Bounds on BH₃⁶⁺ (line, R = 2 bohr) carried over from other molecules

Two electrons move in the continuum around fixed nuclei: B, H(1), H(2) and H(3) lie on a line in that order, with spacing R, where R = 2. In atomic units Ĥ = h₁ + h₂ + 1/r₁₂, with h = −∇²/2 − 5/r_B − 1/r_H(1) − 1/r_H(2) − 1/r_H(3). Energies omit the nuclear repulsion, 2·1/2 + 5/2 + 1/4 + 5/4 + 5/6 ≈ 5.833. The point group is C∞v, of whose rotations about the z axis only multiples of 45° are used to sort the states. How well do certified results for other charges and sizes bound the energy E of its lowest singlet and triplet, with no new integral?

Bounds are rounded outwards (lower ones down, upper ones up), with L/κ and its weighted sum rounded down and the cost of missing charge up. Percentages come from the printed numbers.

Let another molecule have the certified lower bound L, and fit on some of these centres when enlarged κ times. Scaling gives κT − ΣZ/r + 1/r₁₂ ≥ L/κ with its charges Z, where T is the kinetic energy. From a library of solved molecules of comparable charge and size, a linear program picks some, with weights w that use no more repulsion than Ĥ has (Σw ≤ 1), and leave a share t = 1 − Σwκ ≥ 0 of T. If charges totalling z are missing once w is rounded down, they and tT are bounded like a hydrogenic atom, which costs z²/t for singlets and 5z²/(8t) for triplets. Then E is at least Σ wL/κ less that cost. Each row names a molecule, its charges and the centres that it is put on, and κ is the first two centres' distance here over that in the molecule (rounded up if irrational). The linear program is run with molecules of up to two, three and then four centres, and a run is left out if it closes under a tenth of the remaining gap to the direct upper bound below.

singlets of diatomics | L | κ | Z at B | Z at H(1) | Z at H(2) | Z at H(3) | L/κ | w
NeH⁹⁺ (10, 1) on B, H(1) | −95.508 | 2/1.25 = 1.6 | 10 | 1 | 0 | 0 | −59.693 | 7/55
BH⁴⁺ (5, 1) on B, H(1) | −22.698 | 2/3 = 2/3 | 5 | 1 | 0 | 0 | −34.047 | 6/55
BHe⁵⁺ (5, 2) on B, H(1) | −23.633 | 2/2.5 = 0.8 | 5 | 2 | 0 | 0 | −29.542 | 0.2
B₂⁸⁺ (5, 5) on H(2), H(3) | −29.508 | 2/2 = 1 | 0 | 0 | 5 | 5 | −29.508 | 0.2
CH⁵⁺ (6, 1) on B, H(1) | −33.407 | 2/2 = 1 | 6 | 1 | 0 | 0 | −33.407 | 4/11
weighted sum |  | 1 | 5 | 1 | 1 | 1 | −35.2696 | 1

No charge is missing, so E ≥ −35.2696.

singlets of up to four centres | L | κ | Z at B | Z at H(1) | Z at H(2) | Z at H(3) | L/κ | w
BeH₃⁵⁺ (4, 1, 1, 1) on B, H(1), H(2), H(3) | −15.124 | 2/2.5 = 0.8 | 4 | 1 | 1 | 1 | −18.905 | 1
weighted sum |  | 0.8 | 4 | 1 | 1 | 1 | −18.9050 | 1

With z = 1 and t = 0.2, E ≥ −18.9050 − 5.0000 = −23.9050. From above, the library's best singlet trial function for this shape, that of BeH₃⁵⁺ (4, 1, 1, 1) on B, H(1), H(2), H(3), with κ = 0.8, has T ≤ 13.652, 1/r₁₂ ≤ 2.191 and Σ1/r ≥ 7.373 at B, 0.801 at H(1), 0.400 at H(2) and 0.266 at H(3), so E ≤ 13.652/0.8² + (2.191 − 5·7.373 − 0.801 − 0.400 − 0.266)/0.8 ≤ −23.845.

triplets of diatomics | L | κ | Z at B | Z at H(1) | Z at H(2) | Z at H(3) | L/κ | w
NeHe¹⁰⁺ (10, 2) on B, H(1) | −64.282 | 2/1.25 = 1.6 | 10 | 2 | 0 | 0 | −40.177 | 0.2
BH⁴⁺ (5, 1) on B, H(1) | −15.453 | 2/3 = 2/3 | 5 | 1 | 0 | 0 | −23.180 | 0.391
BHe⁵⁺ (5, 2) on B, H(1) | −17.010 | 2/2.5 = 0.8 | 5 | 2 | 0 | 0 | −21.263 | 0.104
BLi⁶⁺ (5, 3) on B, H(2) | −19.815 | 4/2.5 = 1.6 | 5 | 0 | 3 | 0 | −12.385 | 0.104
BLi⁶⁺ (5, 3) on H(3), H(2) | −19.815 | 2/2.5 = 0.8 | 0 | 0 | 3 | 5 | −24.769 | 0.156
B₂⁸⁺ (5, 5) on H(2), H(3) | −29.508 | 2/2 = 1 | 0 | 0 | 5 | 5 | −29.508 | 0.043
weighted sum |  | 14971/15000 | 4.995 | 0.999 | 0.995 | 0.995 | −25.7310 | 0.998

With z = 0.005 + 0.001 + 0.005 + 0.005 and t = 29/15000, E ≥ −25.7310 − 0.0828 = −25.8138.

triplets of up to three centres | L | κ | Z at B | Z at H(1) | Z at H(2) | Z at H(3) | L/κ | w
CHeH⁷⁺ (6, 1, 2) on B, H(1), H(2) | −24.602 | 2/1.5 = 4/3 | 6 | 1 | 2 | 0 | −18.452 | 0.236
NeHe¹⁰⁺ (10, 2) on B, H(1) | −64.282 | 2/1.25 = 1.6 | 10 | 2 | 0 | 0 | −40.177 | 0.152
BH⁴⁺ (5, 1) on B, H(1) | −15.453 | 2/3 = 2/3 | 5 | 1 | 0 | 0 | −23.180 | 0.363
BHe⁵⁺ (5, 2) on B, H(1) | −17.010 | 2/2.5 = 0.8 | 5 | 2 | 0 | 0 | −21.263 | 0.047
BHe⁵⁺ (5, 2) on H(3), H(2) | −17.010 | 2/2.5 = 0.8 | 0 | 0 | 2 | 5 | −21.263 | 0.073
BLi⁶⁺ (5, 3) on H(3), H(2) | −19.815 | 2/2.5 = 0.8 | 0 | 0 | 3 | 5 | −24.769 | 0.126
weighted sum |  | 299/300 | 4.986 | 0.997 | 0.996 | 0.995 | −24.5484 | 0.997

With z = 0.014 + 0.003 + 0.004 + 0.005 and t = 1/300, E ≥ −24.5484 − 0.1268 = −24.6752.

triplets of up to four centres | L | κ | Z at B | Z at H(1) | Z at H(2) | Z at H(3) | L/κ | w
BeH₃⁵⁺ (4, 1, 1, 1) on B, H(1), H(2), H(3) | −11.106 | 2/2.5 = 0.8 | 4 | 1 | 1 | 1 | −13.883 | 1
weighted sum |  | 0.8 | 4 | 1 | 1 | 1 | −13.8830 | 1

With z = 1 and t = 0.2, E ≥ −13.8830 − 3.1250 = −17.0080. From above, the library's best triplet trial function for this shape, that of BeH₃⁵⁺ (4, 1, 1, 1) on B, H(1), H(2), H(3), with κ = 0.8, has T ≤ 8.926, 1/r₁₂ ≤ 0.545 and Σ1/r ≥ 4.590 at B, 1.366 at H(1), 0.532 at H(2) and 0.312 at H(3), so E ≤ 8.926/0.8² + (0.545 − 5·4.590 − 1.366 − 0.532 − 0.312)/0.8 ≤ −16.821.

Solving this system directly shows the losses. In brackets is each bound's distance from the direct upper bound, relative to the ionization energy (the ion's ground energy, from a separate trial function, less this level's upper bound: −13.417 + 23.865 = 10.448 for ¹Σ⁺, −13.417 + 16.886 = 3.469 for ³Σ⁺):

spin | direct enclosure | direct, without electron repulsion | carried lower bounds | carried upper bound
singlet | [−23.86550206, −23.86549512] | −26.898 (29%) | −35.2696 (109%), −23.9050 (0.38%) | −23.845 (0.20%)
triplet | [−16.886759, −16.886091] | −17.802 (26%) | −25.8138 (257%), −24.6752 (225%), −17.0080 (3.5%) | −16.821 (1.9%)

The carried bounds alone put the triplet at least 6.8370 above the singlet.